# Completing a square for each off-diagonal term: one B–H σ bond and one empty orbital of vinylborane with its C1–C2–B–H7 dihedral at 90°

Vinylborane (C₂H₅B, SMILES C=CB, with its heavy atoms numbered from the left), turned about its C2–B bond so that the dihedral C1–C2–B–H7 is 90° (from 0°). Bond lengths in Å: B–H7 1.17. We keep 2 electrons in 3 atom-centred combinations of RHF/cc-pVDZ orbitals, and freeze the other 20. They are 1 = sp(B→H7), 2 = s(H7), 3 = p(B). Only the repulsion integrals that round to at least 10 millihartree in size are kept, and the mean field of the others is included in h.

H = Σ h_pq E_pq + ½ Σ (pq|rs) (E_pq E_rs − δ_qr E_ps), where E_pq = a†_p↑ a_q↑ + a†_p↓ a_q↓. It is defined by these rounded integrals, in units of 5 millihartree, with h_pq = h_qp and (pq|rs) = (qp|rs) = (rs|pq). Any others are zero.
h11 = −147, h22 = −169, h33 = −131, h12 = −85
(11|11) = 128, (11|22) = 93, (11|33) = 99, (22|22) = 166, (22|33) = 69, (33|33) = 98
(12|12) = 3, (13|13) = 12
(11|12) = 2, (22|12) = 3

Proved bounds are rounded outwards, the gaps between them come from the printed numbers, and a number after “at most” is rounded up. Means, estimates and other approximate numbers below are rounded one at a time, so a list of them can miss its exact total in the last digit, and one that shows as zero may just be small. The bounds and gains that are used to compare choices come from unrounded coefficients, so a proof with rounded ones can differ from them. Choices that are combined are tuned again together, so their gains do not simply add.

The aim is to bound the lowest energy E with one up and one down electron from below, by using the Cauchy–Schwarz inequality to trade every term that moves electrons for terms that only count them.

## A trial state

H is small enough to diagonalize numerically, so we use the ground state and its energy to choose a short trial state, allowing up to nine configurations and 30 determinants in all. For an upper bound, mix these configurations, where |↑↓0⟩ means a†_1↑ a†_2↓ acting on the vacuum, and so on:
φ1 = |↑↓0⟩ − |↓↑0⟩
φ2 = |020⟩
φ3 = |200⟩
φ4 = |002⟩
The determinant |↑↓0⟩ has the energy −147 − 169 + 93 = −223. By the Slater–Condon rules, the lower triangle of ⟨φi|H + 223|φj⟩ is
φ1: 6
φ2: −164, 51
φ3: −166, 3, 57
φ4: 0, 0, 12, 59
Take ψ = 20 φ1 + 17 φ2 + 17 φ3 − φ4. Then ⟨ψ|H + 223|ψ⟩ = −189403 and ⟨ψ|ψ⟩ = 1379, so E ≤ −223 − 189403/1379 ≤ −360.34.

## The terms to pay for

Write a1 = a_1↑ and b1 = a_1↓, x1 = a1†a1 and y1 = b1†b1 for their occupations, x1′ = 1 − x1, and so on. Let D be the part of H that is diagonal in these occupations. The ground state can be taken even or odd under reversing all spins. Then a term and its mirror image have the same mean, so we add their coefficients, and we average over each determinant and its mirror image. Measured from −223, D has the values
|0↑↓⟩ −8, |↑↓0⟩ 0, |↑0↓⟩ 44, |020⟩ 51, |200⟩ 57, |002⟩ 59

The amplitude of a single hop can depend on the other occupations. Wherever the hop can act, we can rewrite it by using x + x′ = 1 and the fixed numbers of electrons: the x add up to 1 and the y add up to 1. We choose the form whose pieces will be cheapest, which usually means factors that are rarely 1 in ψ:
a2†a1: −170 + 4 y1 + 6 y2 becomes −166 y1 − 164 y2 − 170 y3

The rest of H is then Σ t (X + X†), with these terms.

| term | X | t | 2t ⟨X⟩ in ψ |
| --- | --- | --- | --- |
| 1 | a1†b2†b1a2 | 3 | 1.74 |
| 2 | a1†b3†b1a3 | 12 | 0.00 |
| 3 | a2†b2†b1a1 | 3 | 1.26 |
| 4 | a3†b3†b1a1 | 12 | −0.30 |
| 5 | y1a2†a1 | −166 | −81.86 |
| 6 | y2a2†a1 | −164 | −80.87 |
| 7 | y3a2†a1 | −170 | 0.00 |

## Choosing how to factor each term

If X = ±A†B, and α and β are positive with αβ ≥ t², then
α A†A + β B†B + t (X + X†) = (αA ± tB)†(αA ± tB)/α + (β − t²/α) B†B ≥ 0.
So the term can be traded for −α A†A − β B†B, which is diagonal. In a state where these two have the means p and q, the best ratio is α/β = q/p, and the trade costs 2|t| √(pq). We want the factoring with the smallest pq, among those with at most two fermion operators in each factor. To estimate p and q, use ψ, adding 0.001 to the probability of every determinant, without normalizing again, so that none is free.

Term 1, a1†b2†b1a2:
(b2a1)†(b1a2): ⟨x1y2⟩ ≈ 0.291 and ⟨x2y1⟩ ≈ 0.291, which costs about 1.75
−(b1†a1)†(b2†a2): ⟨x1y1′⟩ ≈ 0.292 and ⟨x2y2′⟩ ≈ 0.292, which costs about 1.75
(a2†a1)†(b2†b1): ⟨x1x2′⟩ ≈ 0.503 and ⟨y1y2′⟩ ≈ 0.503, which costs about 3.02
(b1†b2)†(a1†a2): ⟨y1′y2⟩ ≈ 0.503 and ⟨x1′x2⟩ ≈ 0.503, which costs about 3.02
−(a2†b2)†(a1†b1): ⟨x2′y2⟩ ≈ 0.292 and ⟨x1′y1⟩ ≈ 0.292, which costs about 1.75
(a2†b1†)†(a1†b2†): ⟨x2′y1′⟩ ≈ 0.295 and ⟨x1′y2′⟩ ≈ 0.295, which costs about 1.77
Take (b2a1)†(b1a2).

Term 4, a3†b3†b1a1:
(b3a3)†(b1a1): ⟨x3y3⟩ ≈ 0.00173 and ⟨x1y1⟩ ≈ 0.21057, which costs about 0.46
−(b1†a3)†(b3†a1): ⟨x3y1′⟩ ≈ 0.00273 and ⟨x1y3′⟩ ≈ 0.50164, which costs about 0.89
(a1†a3)†(b3†b1): ⟨x1′x3⟩ ≈ 0.00373 and ⟨y1y3′⟩ ≈ 0.50264, which costs about 1.04
(b1†b3)†(a3†a1): ⟨y1′y3⟩ ≈ 0.00373 and ⟨x1x3′⟩ ≈ 0.50264, which costs about 1.04
−(a1†b3)†(a3†b1): ⟨x1′y3⟩ ≈ 0.00273 and ⟨x3′y1⟩ ≈ 0.50164, which costs about 0.89
(a1†b1†)†(a3†b3†): ⟨x1′y1′⟩ ≈ 0.2143 and ⟨x3′y3′⟩ ≈ 1.0033, which costs about 11.13
Take (b3a3)†(b1a1).

Term 5, y1a2†a1:
(b1a2)†(b1a1): ⟨x2y1⟩ ≈ 0.29107 and ⟨x1y1⟩ ≈ 0.21057, which costs about 82.19
−(a1†b1)†(a2†b1): ⟨x1′y1⟩ ≈ 0.29207 and ⟨x2′y1⟩ ≈ 0.21157, which costs about 82.53
(y1)†(a2†a1): ⟨y1⟩ ≈ 0.50264 and ⟨x1x2′⟩ ≈ 0.50264, which costs about 166.88
(a1†a2)†(y1): ⟨x1′x2⟩ ≈ 0.50264 and ⟨y1⟩ ≈ 0.50264, which costs about 166.88
Take (b1a2)†(b1a1).

Term 6, y2a2†a1:
(b2a2)†(b2a1): ⟨x2y2⟩ ≈ 0.21057 and ⟨x1y2⟩ ≈ 0.29107, which costs about 81.20
−(a1†b2)†(a2†b2): ⟨x1′y2⟩ ≈ 0.211572 and ⟨x2′y2⟩ ≈ 0.292065, which costs about 81.53
(y2)†(a2†a1): ⟨y2⟩ ≈ 0.50264 and ⟨x1x2′⟩ ≈ 0.50264, which costs about 164.87
(a1†a2)†(y2): ⟨x1′x2⟩ ≈ 0.50264 and ⟨y2⟩ ≈ 0.50264, which costs about 164.87
Take (b2a2)†(b2a1).

Term 7, y3a2†a1:
(b3a2)†(b3a1): ⟨x2y3⟩ ≈ 0.001 and ⟨x1y3⟩ ≈ 0.001, which costs about 0.34
−(a1†b3)†(a2†b3): ⟨x1′y3⟩ ≈ 0.00273 and ⟨x2′y3⟩ ≈ 0.00273, which costs about 0.93
(y3)†(a2†a1): ⟨y3⟩ ≈ 0.003725 and ⟨x1x2′⟩ ≈ 0.502637, which costs about 14.71
(a1†a2)†(y3): ⟨x1′x2⟩ ≈ 0.502637 and ⟨y3⟩ ≈ 0.003725, which costs about 14.71
Take (b3a2)†(b3a1).

## Balancing the squares

Factor the other terms by the same rule. The bound will be the lowest value of what is left of D, so no determinant may be lowered too far. Each proof is tuned with a small margin for rounding and a slight preference for small α and β, which can lower its bound a little. With the ratios that suit ψ, |020⟩ would be left at about −144.8. Shifting the ratios numerically, to make the lowest value as high as possible, gives these.

| term | t | X | α A†A | β B†B | slack in ψ |
| --- | --- | --- | --- | --- | --- |
| 1 | 3 | (b2a1)†(b1a2) | 3 x1y2 | 3 x2y1 | 3.48 |
| 2 | 12 | (b3a1)†(b1a3) | 12 x1y3 | 12 x3y1 | 0.00 |
| 3 | 3 | (b2a2)†(b1a1) | 2.97 x2y2 | 3.04 x1y1 | 2.52 |
| 4 | 12 | (b3a3)†(b1a1) | 202 x3y3 | 0.72 x1y1 | 0.00 |
| 5 | −166 | (b1a2)†(b1a1) | 140.6 x2y1 | 196 x1y1 | 0.00 |
| 6 | −164 | (b2a2)†(b2a1) | 191 x2y2 | 140.82 x1y2 | 0.01 |
| 7 | −170 | (b3a2)†(b3a1) | 170 x2y3 | 170 x1y3 | 0.00 |

What is left of D is
|0↑↓⟩ −93, |↑↓0⟩ −143.71, |↑0↓⟩ −53, |020⟩ −142.97, |200⟩ −142.76, |002⟩ −143
Its lowest value gives E ≥ −223 − 143.71 = −366.71. That is at most 6.37 below the upper bound. The slacks in the table account for 6.01, and determinants that are left above the lowest for 0.35. Rounding accounts for the remaining 0.01.

## Looking for better squares

No ratios can do much better with these squares, because they can't rule out a mixture of determinants with about these probabilities, each including its mirror image, in which the terms lower the energy by as much as the squares allow:
|↑↓0⟩ 0.580, |020⟩ 0.213, |200⟩ 0.207, |002⟩ 0.00072
These are rounded, and any under 0.000001 are left out, so they may not add up to exactly 1.

A new square can help only if it rules that mixture out.
- Another factoring can help only if its pq is smaller for the mixture.
- Putting 1 = a†a + aa† between A† and B, for any spin orbital, gives factors with one more fermion operator, which lower fewer determinants.
- A square of two products lets its term lower the energy, whatever its sign in ψ. If the term doesn't really lower the energy, add a third product that cancels the other two on ψ. Its cross terms change other terms' coefficients.

For each term, we scan all the other factorings, and all the ways to insert 1 just once in its present factoring, to find which cost least for the mixture. We also scan the terms' factors for a third product that cancels well. The candidates are the most promising few of each kind, judged by their costs and by the terms' signs in ψ.

With the best unrounded ratios, the squares so far give about −366.35. Here are the candidates that the scan picks, with costs from the unrounded probabilities, and each with the rise from that when all the ratios are balanced again (computed, not proved).
1. Factor some of term 1 as −(b1†a1)†(b2†a2). Its cost for the mixture goes from 1.74 to 1.74. Rise: 0.00.
2. Square b2a1 + b1a2 − 2.4 b1a1 for term 1. That term's full cost for the mixture is 1.74, and it contributes 1.74 in ψ. Rise: 3.45.
3. Factor some of term 3 as −(b1†a2)†(b2†a1). Its cost for the mixture goes from 1.26 to 1.26. Rise: 0.00.
4. Square b1a2 − b1a1 − 0.15 b2a1 for term 5. That term's full cost for the mixture is 81.26, and it contributes −81.86 in ψ. Rise: 0.00.
5. Square b2a2 − b2a1 + 0.18 b1a1 for term 6. That term's full cost for the mixture is 81.47, and it contributes −80.87 in ψ. Rise: 2.49.
We add them in turn, largest rise first, and keep up to four that each gain more than 0.03 plus 6% of the gap to the upper bound, both alone and on top of those already kept. If together they close less than 15% of that gap, we keep none.
Take candidates 2 and 5, for a bound of about −360.35.

We scan again, and try four candidates, but none raises the bound by as much as 0.01 (computed, not proved).

## The improved proof

With |A|² = A†A, subtract
12.5|b2a1 + b1a2 − 2.4 b1a1|², which takes 12.5 x1y2 + 12.5 x2y1 + 72 x1y1 from D
108.3|b2a2 − b2a1 + 0.18 b1a1|², which takes 108.3 x2y2 + 108.3 x1y2 + 3.50892 x1y1 from D
That leaves t = −9.5 for term 1, t = −16.494 for term 3, t = −86.506 for term 5 and t = −55.7 for term 6.

| term | t | X | α A†A | β B†B | slack in ψ |
| --- | --- | --- | --- | --- | --- |
| 1 | −9.5 | (b2a1)†(b1a2) | 9.5 x1y2 | 9.5 x2y1 | 0.00 |
| 2 | 12 | (b3a1)†(b1a3) | 12 x1y3 | 12 x3y1 | 0.00 |
| 3 | −16.494 | (b2a2)†(b1a1) | 16.2 x2y2 | 16.8 x1y1 | 0.00 |
| 4 | 12 | (b3a3)†(b1a1) | 196 x3y3 | 0.74 x1y1 | 0.00 |
| 5 | −86.506 | (b1a2)†(b1a1) | 74.1 x2y1 | 101 x1y1 | 0.00 |
| 6 | −55.7 | (b2a2)†(b2a1) | 63.8 x2y2 | 48.63 x1y2 | 0.01 |
| 7 | −170 | (b3a2)†(b3a1) | 170 x2y3 | 170 x1y3 | 0.00 |

What is left of D is
|0↑↓⟩ −93, |↑↓0⟩ −137.515, |↑0↓⟩ −53, |020⟩ −137.3, |200⟩ −137.04892, |002⟩ −137
Its lowest value gives E ≥ −223 − 137.515 = −360.515. That is at most 0.18 below the upper bound. The slacks in the table account for 0.01, the squares of three products for 0.01, and determinants that are left above the lowest for 0.14. Rounding accounts for the remaining 0.02.

## Result

So, rounding outwards, −360.52 ≤ E ≤ −360.34 is proved for this Hamiltonian. The window is 0.18 wide (about 0.90 millihartree), against the 129.34 by which the upper bound lies below the lowest determinant. Diagonalizing in floating point gives E ≈ −360.35, which isn't part of the proof.

# The same method for 4 electrons in 4 orbitals of formaldonitrone with its N–O bond stretched to 2.85 Å

Formaldonitrone (CH₃NO, SMILES C=[NH+][O-]), with its N–O bond stretched from 1.24 to 2.85 Å. It lies in the xy plane. Bond lengths in Å: C–N 1.29. We keep 4 electrons in 4 localized RHF/def2-SVP orbitals, and freeze the other 20. Filled in the mean field: 1 = sp(N), 2 = πz(C–N). Empty: 3 = p(O), 4 = πz*(C–N). Only the repulsion integrals that round to at least 30 millihartree in size are kept, and the mean field of the others is included in h.

H = Σ h_pq E_pq + ½ Σ (pq|rs) (E_pq E_rs − δ_qr E_ps), where E_pq = a†_p↑ a_q↑ + a†_p↓ a_q↓. It is defined by these rounded integrals, in units of 10 millihartree, with h_pq = h_qp and (pq|rs) = (qp|rs) = (rs|pq). Any others are zero.
h11 = −218, h22 = −185, h33 = −74, h44 = −152, h13 = −12, h24 = 33
(11|11) = 74, (11|22) = 47, (11|33) = 23, (11|44) = 47, (22|22) = 50, (22|33) = 17, (22|44) = 50, (33|33) = 79, (33|44) = 17, (44|44) = 54
(12|12) = 3, (14|14) = 4, (24|24) = 15
(11|13) = 6, (11|24) = −16, (22|13) = 3, (22|24) = −5, (33|13) = −5, (33|24) = −3, (44|13) = 3
(12|14) = −3

The aim is to bound the lowest energy E with two up and two down electrons from below, by using the Cauchy–Schwarz inequality to trade every term that moves electrons for terms that only count them.

## A trial state

H is small enough to diagonalize numerically, so we use the ground state and its energy to choose a short trial state, allowing up to nine configurations and 30 determinants in all. For an upper bound, mix these configurations, where |2↑0↓⟩ means a†_1↑ a†_1↓ a†_2↑ a†_4↓ acting on the vacuum, and so on:
φ1 = |2200⟩
φ2 = |2002⟩
φ3 = |2↑0↓⟩ − |2↓0↑⟩
φ4 = |0202⟩
The determinant |2200⟩ has the energy −2·218 − 2·185 + 74 + 50 + 4·47 − 2·3 = −500. By the Slater–Condon rules, the lower triangle of ⟨φi|H + 500|φj⟩ is
φ1: 0
φ2: 15, 68
φ3: −2, 8, 94
φ4: 4, 3, 6, 100
Take ψ = 50 φ1 − 11 φ2 + 2 φ3 − 2 φ4. Then ⟨ψ|H + 500|ψ⟩ = −8964 and ⟨ψ|ψ⟩ = 2633, so E ≤ −500 − 8964/2633 ≤ −503.40.

## The terms to pay for

The ground state can be taken even or odd under reversing all spins. Then a term and its mirror image have the same mean, so we add their coefficients, and we average over each determinant and its mirror image. Measured from −500, D has the values
|2200⟩ 0, |2↑0↓⟩ 32, |2↑↓0⟩ 33, |↑20↓⟩ 33, |↑2↓0⟩ 36, |↑↓↑↓⟩ 57, |20↑↓⟩ 65, |↑↓↓↑⟩ 68, |2002⟩ 68, |↑↑↓↓⟩ 69, |↑↓02⟩ 69, |02↑↓⟩ 90, |0202⟩ 100, |↑0↓2⟩ 105, |0↑↓2⟩ 127, |↑↓20⟩ 155, |2020⟩ 161, |0220⟩ 179, |↑02↓⟩ 188, |0↑2↓⟩ 212, |0022⟩ 249

The amplitude of a single hop can depend on the other occupations. Wherever the hop can act, we can rewrite it by using x + x′ = 1 and the fixed numbers of electrons: the x add up to 2 and the y add up to 2. We choose the form whose pieces will be cheapest, which usually means factors that are rarely 1 in ψ:
a3†a1: −24 + 12 y1 + 6 x2 + 6 y2 − 10 y3 + 6 x4 + 6 y4 becomes −6 y1′ − 16 y3
a4†a2: 66 − 26 x1 − 32 y1 − 10 y2 − 6 x3 − 6 y3 becomes 20 x1′ + 26 y1′ + 2 y2′ − 2 y2 + 6 y4

The rest of H is then Σ t (X + X†), with these terms.

| term | X | t | 2t ⟨X⟩ in ψ |
| --- | --- | --- | --- |
| 1 | a1†b2†b1a2 | 3 | 0.00 |
| 2 | a1†b4†b1a2 | −6 | 0.00 |
| 3 | a1†b4†b1a4 | 4 | 0.00 |
| 4 | a2†b2†b1a1 | 3 | 0.05 |
| 5 | a2†b4†b1a1 | −6 | −0.02 |
| 6 | a2†b4†b2a4 | 15 | 0.05 |
| 7 | a4†b4†b1a1 | 4 | −0.30 |
| 8 | a4†b4†b2a2 | 15 | −6.27 |
| 9 | y1′a3†a1 | −6 | 0.00 |
| 10 | y3a3†a1 | −16 | 0.00 |
| 11 | x1′a4†a2 | 20 | 0.00 |
| 12 | y1′a4†a2 | 26 | 0.00 |
| 13 | y2a4†a2 | −2 | −0.15 |
| 14 | y2′a4†a2 | 2 | −0.03 |
| 15 | y4a4†a2 | 6 | −0.10 |

## Choosing how to factor each term

Term 6, a2†b4†b2a4:
(b4a2)†(b2a4): ⟨x2y4⟩ ≈ 0.012 and ⟨x4y2⟩ ≈ 0.012, which costs about 0.36
−(b2†a2)†(b4†a4): ⟨x2y2′⟩ ≈ 0.0105 and ⟨x4y4′⟩ ≈ 0.0105, which costs about 0.32
(a4†a2)†(b4†b2): ⟨x2x4′⟩ ≈ 0.963 and ⟨y2y4′⟩ ≈ 0.963, which costs about 28.89
(b2†b4)†(a2†a4): ⟨y2′y4⟩ ≈ 0.05947 and ⟨x2′x4⟩ ≈ 0.05947, which costs about 1.78
−(a4†b4)†(a2†b2): ⟨x4′y4⟩ ≈ 0.0105 and ⟨x2′y2⟩ ≈ 0.0105, which costs about 0.32
(a4†b2†)†(a2†b4†): ⟨x4′y2′⟩ ≈ 0.0105 and ⟨x2′y4′⟩ ≈ 0.0105, which costs about 0.32
Take −(b2†a2)†(b4†a4).

Term 8, a4†b4†b2a2:
(b4a4)†(b2a2): ⟨x4y4⟩ ≈ 0.0565 and ⟨x2y2⟩ ≈ 0.9600, which costs about 6.99
−(b2†a4)†(b4†a2): ⟨x4y2′⟩ ≈ 0.055 and ⟨x2y4′⟩ ≈ 0.958, which costs about 6.89
(a2†a4)†(b4†b2): ⟨x2′x4⟩ ≈ 0.0595 and ⟨y2y4′⟩ ≈ 0.9630, which costs about 7.18
(b2†b4)†(a4†a2): ⟨y2′y4⟩ ≈ 0.0595 and ⟨x2x4′⟩ ≈ 0.9630, which costs about 7.18
−(a2†b4)†(a4†b2): ⟨x2′y4⟩ ≈ 0.055 and ⟨x4′y2⟩ ≈ 0.958, which costs about 6.89
(a2†b2†)†(a4†b4†): ⟨x2′y2′⟩ ≈ 0.055 and ⟨x4′y4′⟩ ≈ 0.958, which costs about 6.89
Take −(b2†a4)†(b4†a2).

Term 10, y3a3†a1:
(b3a3)†(b3a1): ⟨x3y3⟩ ≈ 0.009 and ⟨x1y3⟩ ≈ 0.009, which costs about 0.29
−(a1†b3)†(a3†b3): ⟨x1′y3⟩ ≈ 0.009 and ⟨x3′y3⟩ ≈ 0.009, which costs about 0.29
(y3)†(a3†a1): ⟨y3⟩ ≈ 0.0180 and ⟨x1x3′⟩ ≈ 1.0105, which costs about 4.32
(a1†a3)†(y3): ⟨x1′x3⟩ ≈ 0.012 and ⟨y3⟩ ≈ 0.018, which costs about 0.47
Take (b3a3)†(b3a1).

Term 12, y1′a4†a2:
(b1†a4)†(b1†a2): ⟨x4y1′⟩ ≈ 0.0105 and ⟨x2y1′⟩ ≈ 0.0105, which costs about 0.55
−(a2†b1†)†(a4†b1†): ⟨x2′y1′⟩ ≈ 0.009 and ⟨x4′y1′⟩ ≈ 0.009, which costs about 0.47
(y1′)†(a4†a2): ⟨y1′⟩ ≈ 0.0195 and ⟨x2x4′⟩ ≈ 0.9630, which costs about 7.13
(a2†a4)†(y1′): ⟨x2′x4⟩ ≈ 0.0595 and ⟨y1′⟩ ≈ 0.0195, which costs about 1.77
Take −(a2†b1†)†(a4†b1†).

## Balancing the squares

Factor the other terms by the same rule. With the ratios that suit ψ, |↑↓↑↓⟩ would be left at about −56.7. Shifting the ratios numerically, to make the lowest value as high as possible, gives these.

| term | t | X | α A†A | β B†B | slack in ψ |
| --- | --- | --- | --- | --- | --- |
| 1 | 3 | (a2†b1†)†(a1†b2†) | 3 x2′y1′ | 3 x1′y2′ | 0.00 |
| 2 | −6 | (a2†b1†)†(a1†b4†) | 6 x2′y1′ | 6 x1′y4′ | 0.00 |
| 3 | 4 | (a4†b1†)†(a1†b4†) | 4 x4′y1′ | 4 x1′y4′ | 0.00 |
| 4 | 3 | (a1†b1†)†(a2†b2†) | 3 x1′y1′ | 3 x2′y2′ | 0.19 |
| 5 | −6 | (a1†b1†)†(a2†b4†) | 6 x1′y1′ | 6 x2′y4′ | 0.00 |
| 6 | 15 | −(b2†a2)†(b4†a4) | 15 x2y2′ | 15 x4y4′ | 0.09 |
| 7 | 4 | (a1†b1†)†(a4†b4†) | 4 x1′y1′ | 4 x4′y4′ | 3.50 |
| 8 | 15 | −(b2†a4)†(b4†a2) | 15 x4y2′ | 15 x2y4′ | 8.67 |
| 9 | −6 | (b1†a3)†(b1†a1) | 6 x3y1′ | 6 x1y1′ | 0.00 |
| 10 | −16 | (b3a3)†(b3a1) | 16 x3y3 | 16 x1y3 | 0.00 |
| 11 | 20 | −(a1†a2†)†(a1†a4†) | 20 x1′x2′ | 20 x1′x4′ | 0.00 |
| 12 | 26 | −(a2†b1†)†(a4†b1†) | 26 x2′y1′ | 26 x4′y1′ | 0.00 |
| 13 | −2 | −(a2†b2)†(a4†b2) | 2 x2′y2 | 2 x4′y2 | 1.75 |
| 14 | 2 | (b2†a4)†(b2†a2) | 2 x4y2′ | 2 x2y2′ | 0.06 |
| 15 | 6 | −(a2†b4)†(a4†b4) | 6 x2′y4 | 6 x4′y4 | 0.18 |

What is left of D is
|2200⟩ −21, |2↑0↓⟩ 9, |2↑↓0⟩ 0, |↑20↓⟩ −9, |↑2↓0⟩ −26, |↑↓↑↓⟩ −28, |20↑↓⟩ 29, |↑↓↓↑⟩ 5, |2002⟩ 42, |↑↑↓↓⟩ 5, |↑↓02⟩ 26, |02↑↓⟩ 25, |0202⟩ 87, |↑0↓2⟩ 39, |0↑↓2⟩ 61, |↑↓20⟩ 51, |2020⟩ 116, |0220⟩ 63, |↑02↓⟩ 81, |0↑2↓⟩ 95, |0022⟩ 130
Its lowest value gives E ≥ −500 − 28 = −528. That is at most 24.60 below the upper bound. The slacks in the table account for 14.44, and determinants that are left above the lowest for 10.15. Rounding accounts for the remaining 0.01.

## Looking for better squares

No ratios can do much better with these squares, because they can't rule out a mixture of determinants with about these probabilities, each including its mirror image, in which the terms lower the energy by as much as the squares allow:
|↑↓↑↓⟩ 1.000
These are rounded, and any under 0.000001 are left out, so they may not add up to exactly 1.

With the best unrounded ratios, the squares so far give about −528.00. Here are the candidates that the scan picks, with costs from the unrounded probabilities, and each with the rise from that when all the ratios are balanced again (computed, not proved).
1. Square a1†b1† + a2†b2† + 0.26 a4†b4† for term 4. That term's full cost for the mixture is 0.00, and it contributes 0.05 in ψ. Rise: 8.26.
2. Factor some of term 6 as (b4a2)†(b2a4). Its cost for the mixture goes from 15.00 to 0.00. Rise: 14.42.
3. Insert x2 + x2′ in term 6, for (x2b2†)†(a2†b4†a4). Its cost for the mixture goes from 15.00 to 0.00. Rise: 13.31.
4. Square b2†a2 − b4†a4 + 0.36 b2†a4 for term 6. That term's full cost for the mixture is 15.00, and it contributes 0.05 in ψ. Rise: 3.64.
5. Insert x2 + x2′ in term 8, for (a2†b2†a4)†(x2b4†). Its cost for the mixture goes from 15.00 to 0.00. Rise: 13.49.
6. Factor some of term 12 as (b1†a4)†(b1†a2). Its cost for the mixture goes from 26.00 to 0.00. Rise: 19.97.
7. Insert x2 + x2′ in term 12, for −(x2′b1†)†(a4†b1†a2). Its cost for the mixture goes from 26.00 to 0.00. Rise: 16.19.
8. Square b2†a4 + b2†a2 − 0.18 b4†a2 for term 14. That term's full cost for the mixture is 2.00, and it contributes −0.03 in ψ. Rise: 0.00.
Take candidates 2 and 6, for a bound of about −505.60. The other large rises overlap with these.

What can't be ruled out now is a mixture of determinants with about these probabilities, each including its mirror image, in which the terms lower the energy by as much as the squares allow:
|2200⟩ 0.776, |2↑0↓⟩ 0.0031, |↑20↓⟩ 0.071, |↑↓↑↓⟩ 0.073, |2002⟩ 0.0032, |↑↓02⟩ 0.033, |02↑↓⟩ 0.021, |0↑↓2⟩ 0.019
These are rounded, and any under 0.000001 are left out, so they may not add up to exactly 1.

With the best unrounded ratios, the squares so far give about −505.60. Here are the candidates that the scan picks, with costs from the unrounded probabilities, and each with the rise from that when all the ratios are balanced again (computed, not proved).
1. Square a1†b1† + a2†b2† + 0.26 a4†b4† for term 4. That term's full cost for the mixture is 0.07, and it contributes 0.05 in ψ. Rise: 0.81.
2. Factor some of term 6 as (a4†b2†)†(a2†b4†). Its cost for the mixture goes from 2.21 to 0.05. Rise: 0.66.
3. Insert x2 + x2′ in term 6, for (x2b2†)†(a2†b4†a4). Its cost for the mixture goes from 2.21 to 0.30. Rise: 0.37.
4. Square b2†a2 − b4†a4 + 0.36 b2†a4 for term 6. That term's full cost for the mixture is 2.21, and it contributes 0.05 in ψ. Rise: 0.25.
5. Factor some of term 8 as (a2†b2†)†(a4†b4†). Its cost for the mixture goes from 7.13 to 1.48. Rise: 1.19.
6. Insert x2 + x2′ in term 8, for (a2†b2†a4)†(x2b4†). Its cost for the mixture goes from 7.13 to 1.56. Rise: 1.36.
7. Insert x2 + x2′ in term 12, for −(a2†b1†a4)†(x2b1†). Its cost for the mixture goes from 2.86 to 2.15. Rise: 0.35.
8. Square b2†a4 + b2†a2 − 0.18 b4†a2 for term 14. That term's full cost for the mixture is 0.26, and it contributes −0.03 in ψ. Rise: 0.00.
Take candidates 1, 2 and 6, for a bound of about −503.78. The other large rises overlap with these.
Adding candidate 4 as well gives about −503.70 (computed, not proved), but that gain is under our threshold.

We allow only two rounds, so we stop here.

## The improved proof

With |A|² = A†A, subtract
3|a1†b1† + a2†b2† + 0.26 a4†b4†|², which takes 3 x1′y1′ + 3 x2′y2′ + 0.2028 x4′y4′ from D
That leaves t = 0 for term 4, t = 3.22 for term 7 and t = 14.22 for term 8.

| term | t | X | α A†A | β B†B | slack in ψ |
| --- | --- | --- | --- | --- | --- |
| 1 | 3 | (a2†b1†)†(a1†b2†) | 3 x2′y1′ | 3 x1′y2′ | 0.00 |
| 2 | −6 | (a2†b1†)†(a1†b4†) | 6.41 x2′y1′ | 5.62 x1′y4′ | 0.00 |
| 3 | 4 | (a4†b1†)†(a1†b4†) | 4 x4′y1′ | 4 x1′y4′ | 0.00 |
| 5 | −6 | (a1†b1†)†(a2†b4†) | 6.42 x1′y1′ | 5.61 x2′y4′ | 0.00 |
| 6 | 15 | (a4†b2†)†(a2†b4†) | 15 x4′y2′ | 15 x2′y4′ | 0.09 |
| 7 | 3.22 | (a1†b1†)†(a4†b4†) | 40 x1′y1′ | 0.26 x4′y4′ | 0.06 |
| 8 | 14.22 | (a2†b2†a4)†(x2b4†) | 64.6 x2′x4y2′ | 3.14 x2y4′ | 0.01 |
| 9 | −6 | (b1†a3)†(b1†a1) | 5.57 x3y1′ | 6.47 x1y1′ | 0.00 |
| 10 | −16 | (b3a3)†(b3a1) | 62.1 x3y3 | 4.13 x1y3 | 0.00 |
| 11 | 20 | −(a1†a2†)†(a1†a4†) | 22.9 x1′x2′ | 17.47 x1′x4′ | 0.00 |
| 12 | 20 | −(a2†b1†)†(a4†b1†) | 21.3 x2′y1′ | 18.78 x4′y1′ | 0.00 |
| 12 | 6 | (b1†a4)†(b1†a2) | 6.4 x4y1′ | 5.63 x2y1′ | 0.02 |
| 13 | −2 | −(a2†b2)†(a4†b2) | 19 x2′y2 | 0.22 x4′y2 | 0.09 |
| 14 | 2 | (b2†a4)†(b2†a2) | 0.9 x4y2′ | 4.45 x2y2′ | 0.01 |
| 15 | 6 | −(a2†b4)†(a4†b4) | 3.08 x2′y4 | 11.7 x4′y4 | 0.06 |

What is left of D is
|2200⟩ −3.8228, |2↑0↓⟩ −3.38, |2↑↓0⟩ −0.7378, |↑20↓⟩ 3.22, |↑2↓0⟩ −0.8728, |↑↓↑↓⟩ −3.32, |20↑↓⟩ 1.99, |↑↓↓↑⟩ −1.47, |2002⟩ −3.58, |↑↑↓↓⟩ −2.145, |↑↓02⟩ 31.995, |02↑↓⟩ −3.5, |0202⟩ 38.55, |↑0↓2⟩ −3.385, |0↑↓2⟩ 23.56, |↑↓20⟩ 11.3522, |2020⟩ 55.6972, |0220⟩ 2.5872, |↑02↓⟩ 12.365, |0↑2↓⟩ 0.275, |0022⟩ −2.68
Its lowest value gives E ≥ −500 − 3.8228 = −503.8228. That is at most 0.43 below the upper bound. The slacks in the table account for 0.34, the squares of three products for 0.00, and determinants that are left above the lowest for 0.08. Rounding accounts for the remaining 0.01.

## Result

So, rounding outwards, −503.83 ≤ E ≤ −503.40 is proved for this Hamiltonian. The window is 0.43 wide (about 4.3 millihartree), against the 3.4 by which the upper bound lies below the lowest determinant. Diagonalizing in floating point gives E ≈ −503.41, which isn't part of the proof.